The order of the levels of a spiked oscillator

In the continuum in three dimensions, H = −∇² + V(r) (ħ = 1, mass ½), with V(r) = r² + 0.1/r³. A level's label starts with its number of radial nodes plus one. In what order do the lowest levels come, and how short a proof does each step have?

Bounds are rounded outwards (lower ones down, upper ones up), and each staircase's heights away from the curve that it bounds, sometimes with an extra margin. Gaps between levels come from the printed numbers.

At a fixed energy ε, the reduced radial function obeys w″ = Qw, with Q = ℓ(ℓ + 1)/r² + (V − ε). By Sturm's theorem its zeros count the sector's levels below ε, and raising Q can only remove zeros. So a staircase above Q can prove that one level is below ε, and a staircase below Q that the next is above. The table lists consecutive levels from a validated integration, with the running number of states, not counting spin. It then gives the uncertified kinetic energy, the gap to the next level, between the middles of their intervals and relative to the lower one's kinetic energy, a separating ε, and the fewest steps found for the two staircases, with at most 60 each and round radii.

level | E between | states | ⟨T⟩ | gap | ε | steps
1s | 3.369 and 3.370 | 1 | 1.39 | 122% | 4.2 | 9 + 3
1p | 5.071 and 5.072 | 4 | 2.45 | 80% | 6.1 | 8 + 3
1d | 7.029 and 7.030 | 9 | 3.48 | 12% | 7.2 | 36 + 31
2s | 7.456 and 7.457 | 10 | 3.39 | 46% | 8.5 | 11 + 7
1f | 9.0171 and 9.0172 | 17 | 4.49 | 1.7% | – | none found
2p | 9.0912 and 9.0913 | 20 | 4.44 | 43% | 10.1 | 12 + 3
1g | 11.0114 and 11.0115 | 29 | 5.49 | 0.45% | – | none found
2d | 11.0360 and 11.0361 | 34 | 5.47 | 8.7% | – | none found
3s | 11.514 and 11.515 | 35 | 5.38 | – | – | –

Three of these pairs of staircases are written out below. On a step of height ±k², let a be k times its length. Then y = w′/w becomes k(y + k tanh a)/(k + y tanh a) for +k², and k(y − k tan a)/(k + y tan a) for −k². w starts at zero, and the last step adds a zero if it's entered with y < −k. A wall is an infinitely high step, which starts w at zero or ends the count. Each row gives the radius where a step ends, its height (proved in interval arithmetic), a, the new y and the zeros so far. The proof itself uses unrounded a and y.

For 1s < 4.2, Q = 0.1/r³ − 4.2 + r², and a staircase above Q must give at least one zero:
r | height | a | y | zeros
0.13 | wall | – | ∞ | 0
0.26 | 41.34 | 0.8359 | 9.405 | 0
0.44 | 1.56 | 0.2248 | 3.633 | 0
1.15 | −2.81 | 1.190 | −0.08674 | 0
1.45 | −2.06 | 0.4306 | −0.7673 | 0
1.8 | −0.94 | 0.3393 | −1.540 | 0
2.2 | 0.65 | 0.3225 | −3.184 | 0
3.2 | 6.05 | 2.460 | 2.757 | 1
∞ | wall | – | – | 1

For 1p > 4.2, Q = 0.1/r³ + 2/r² − 4.2 + r², and a staircase below Q must give no zeros:
r | height | a | y | zeros
1.8 | −1.32 | 2.068 | −0.6236 | 0
2.3 | −0.33 | 0.2872 | −1.168 | 0
∞ | 1.47 | – | k ≈ 1.212 | 0

For 2s < 8.5, Q = 0.1/r³ − 8.5 + r², and a staircase above Q must give at least two zeros:
r | height | a | y | zeros
0.125 | wall | – | ∞ | 0
0.255 | 42.72 | 0.8497 | 9.460 | 0
0.44 | −2.4 | 0.2866 | 3.216 | 0
1.15 | −7.11 | 1.893 | −4.290 | 0
1.95 | −4.68 | 1.731 | 0.6864 | 1
2.2 | −3.65 | 0.4776 | −0.2551 | 1
2.45 | −2.49 | 0.3945 | −0.9778 | 1
2.7 | −1.2 | 0.2739 | −1.716 | 1
3.1 | 1.12 | 0.4233 | −3.673 | 1
4 | 7.51 | 2.466 | 3.026 | 2
∞ | wall | – | – | 2

For 1f > 8.5, Q = 0.1/r³ + 12/r² − 8.5 + r², and a staircase below Q must give no zeros:
r | height | a | y | zeros
0.92 | 6.65 | 2.372 | 2.624 | 0
1.2 | 1.33 | 0.3229 | 1.745 | 0
1.45 | −0.66 | 0.2031 | 1.094 | 0
2.35 | −1.56 | 1.124 | −0.5353 | 0
2.7 | −0.8 | 0.3130 | −1.023 | 0
3.1 | 0.44 | 0.2653 | −1.418 | 0
∞ | 2.36 | – | k ≈ 1.536 | 0

For 2p < 10.1, Q = 0.1/r³ + 2/r² − 10.1 + r², and a staircase above Q must give at least two zeros:
r | height | a | y | zeros
0.265 | wall | – | ∞ | 0
0.47 | 23.83 | 1.001 | 6.407 | 0
0.67 | 0.14 | 0.07483 | 2.824 | 0
0.9 | −4.86 | 0.5070 | 0.9343 | 0
1.6 | −6.68 | 1.809 | −23.73 | 0
2.25 | −4.63 | 1.399 | 0.5783 | 1
2.5 | −3.52 | 0.4690 | −0.3221 | 1
2.7 | −2.53 | 0.3181 | −0.9063 | 1
2.95 | −1.16 | 0.2693 | −1.568 | 1
3.3 | 0.98 | 0.3465 | −2.621 | 1
3.9 | 5.25 | 1.375 | 97.72 | 2
∞ | wall | – | – | 2

For 1g > 10.1, Q = 0.1/r³ + 20/r² − 10.1 + r², and a staircase below Q must give no zeros:
r | height | a | y | zeros
1.35 | 2.73 | 2.231 | 1.691 | 0
3 | −1.15 | 1.769 | −1.027 | 0
∞ | 1.12 | – | k ≈ 1.058 | 0